Closed-form bounds for a C₁₉H₁₅ radical with three hexagons in the Hubbard model

The molecule is C₁₉H₁₅, with the SMILES [CH2]c1c(C=Cc2ccccc2)ccc2ccccc12. Its 19 carbons, numbered in that order, have one π orbital each, and the 21 bonds are 1–2–…–11, 12–13–…–19, 2–19, 3–12, 6–11 and 14–19. The Hamiltonian is H = −t Σ hᵢⱼ + U Σ nᵢ↑nᵢ↓, where hᵢⱼ = Σσ (c†ᵢσ cⱼσ + h.c.) hops along a bond. Here t = 1 and U = 2.4, so energies are in units of t.

We bracket E₀, the lowest energy of this finite lattice model with 19 π electrons, from the bond graph and its spectrum. Working figures are rounded, while bounds come from interval arithmetic.

Bounds are rounded outwards (lower ones down, upper ones up), and working figures to the nearest. Gaps and percentages come from the printed bounds.

The graph is bipartite, with the 10 atoms 1, 3, 5, 7, 9, 11, 13, 15, 17 and 19 on one sublattice and nine on the other, so by Lieb's theorem the ground state has spin 1/2. Its adjacency matrix A has one zero eigenvalue, and the others are ±x, where y = x² solves y⁹ − 21y⁸ + 182y⁷ − 851y⁶ + 2359y⁵ − 4011y⁴ + 4172y³ − 2551y² + 828y − 108 = 0. So x = 2.4038, 2.1463, 1.8351, 1.4142 (twice), 1.1055, 1, 0.8009 and 0.6199. Dropping the repulsion gives E₀ ≥ −2Σx ≥ −25.480.

At half filling the repulsion equals 1.2Σ(nᵢ − 1)². Give each atom all of its repulsion and half of each hop. Its d neighbours act as one orbital with hopping √d/2, so that star's lowest energy is 0.6 − √(0.36 + d). With one of degree 1, 13 of degree 2 and five of degree 3, E₀ ≥ −0.5662 − 13×0.9363 − 5×1.2331 = −18.9036.

Langer and Mattis's bound splits H − 11.4 by spin, into two copies of Tσ + 0.6Σsᵢ(nᵢσ − ½), where Tσ is one spin's hopping and sᵢ = 2nᵢ,−σ − 1 = ±1 is conserved. With s the diagonal matrix of those signs, each is at least −½tr√(A² + 0.36 − 0.6(As + sA)). Changing sign on one sublattice reverses only the last term, so by concavity it can be dropped:
E₀ ≥ 11.4 − tr√(A² + 0.36) ≈ 11.4 − 2(2.4776 + 2.2286 + 1.9307 + 2×1.5362 + 1.2578 + 1.1662 + 1.0007 + 0.8627) − 0.6 = −17.1934, and the certified bound is E₀ ≥ −17.194.

Counting closed walks avoids the eigenvalues. From tr A² = 42, Jensen's inequality gives E₀ ≥ 11.4 − 19√(42/19 + 0.36) ≥ −19.063. The graph has 21 bonds, 28 two-bond paths, 37 three-bond paths, five three-armed stars and three 6-cycles, so tr A⁴ = 2×21 + 4×28 = 154 and tr A⁶ = 2×21 + 12×28 + 6×37 + 12×5 + 12×3 = 696. The Gauss rule with these moments of y = x² has nodes at the roots of 581y² − 3378y + 2758, 0.9825 and 4.8316, with weights 12.9382 and 6.0618. It can only overestimate √(y + 0.36), whose fourth derivative is negative, so E₀ ≥ −17.403, which recovers 89% of the 1.869 that Jensen lost.

For upper bounds, let the two spins fill the negative levels of −A with opposite staggered potentials ±Δ. At Δ = 0.5, with ω = √(x² + Δ²), each eigenvalue ±x contributes −x²/ω to the hopping energy and Δ/ω to the total staggered moment.

x | eigenvalues | ω | x²/ω | Δ/ω
2.4038 | 2 | 2.4553 | 2.3534 | 0.2036
2.1463 | 2 | 2.2038 | 2.0903 | 0.2269
1.8351 | 2 | 1.9020 | 1.7706 | 0.2629
1.4142 | 4 | 1.5000 | 1.3333 | 0.3333
1.1055 | 2 | 1.2133 | 1.0073 | 0.4121
1.0000 | 2 | 1.1180 | 0.8945 | 0.4472
0.8009 | 2 | 0.9442 | 0.6793 | 0.5295
0.6199 | 2 | 0.7964 | 0.4825 | 0.6278
0.0000 | 1 | 0.5000 | 0.0000 | 1.0000

The hopping energy is −23.8890, and the moment per atom is m = 0.40806. Each atom's double occupancy is (1 − mᵢ²)/4, and uneven moments only lower the total, so this spin-density wave's repulsion is at most 11.4(1 − m²) ≈ 9.5018, and E₀ ≤ −14.387. A self-consistent unrestricted determinant reaches −14.463, with |n↑ − n↓| = 0.72 (1), 0.49 (5), 0.45 (4), 0.43 (13), 0.39 (12), 0.36 (3, 15), 0.35 (2, 18), 0.34 (7, 11), 0.33 (17), 0.32 (9, 16), 0.30 (8, 10), 0.28 (19) and 0.26 (6, 14) on the atoms in brackets.

A product of singlets puts the six-electron ground state on the hexagons {2, 3, 12, 13, 14, 19} and {6, 7, 8, 9, 10, 11} (at most −4.9928 each) and the two-electron one on 4–5, 15–16 and 17–18 (1.2 − √5.44 = −1.1324 each), and leaves one electron on atom 1. The other six bonds average to zero, so E₀ ≤ −13.382.

With the unrestricted determinant, −17.194 ≤ E₀ ≤ −14.463, a gap of 19% of that state's binding energy from separate atoms. Redoing the closed-form constructions at other U gives:

U | E₀ ≥ | ≤ spin-density wave | ≤ product of singlets | gap to the best of these
0.5 | −23.349 | −23.111 | −19.847 | 1.0%
1 | −21.447 | −20.751 | −17.886 | 3.4%
2 | −18.266 | −16.101 | −14.527 | 13%
4 | −13.776 | −9.681 | −9.822 | 40%
8 | −8.888 | −5.135 | −5.512 | 61%
16 | −4.985 | −2.610 | −2.859 | 74%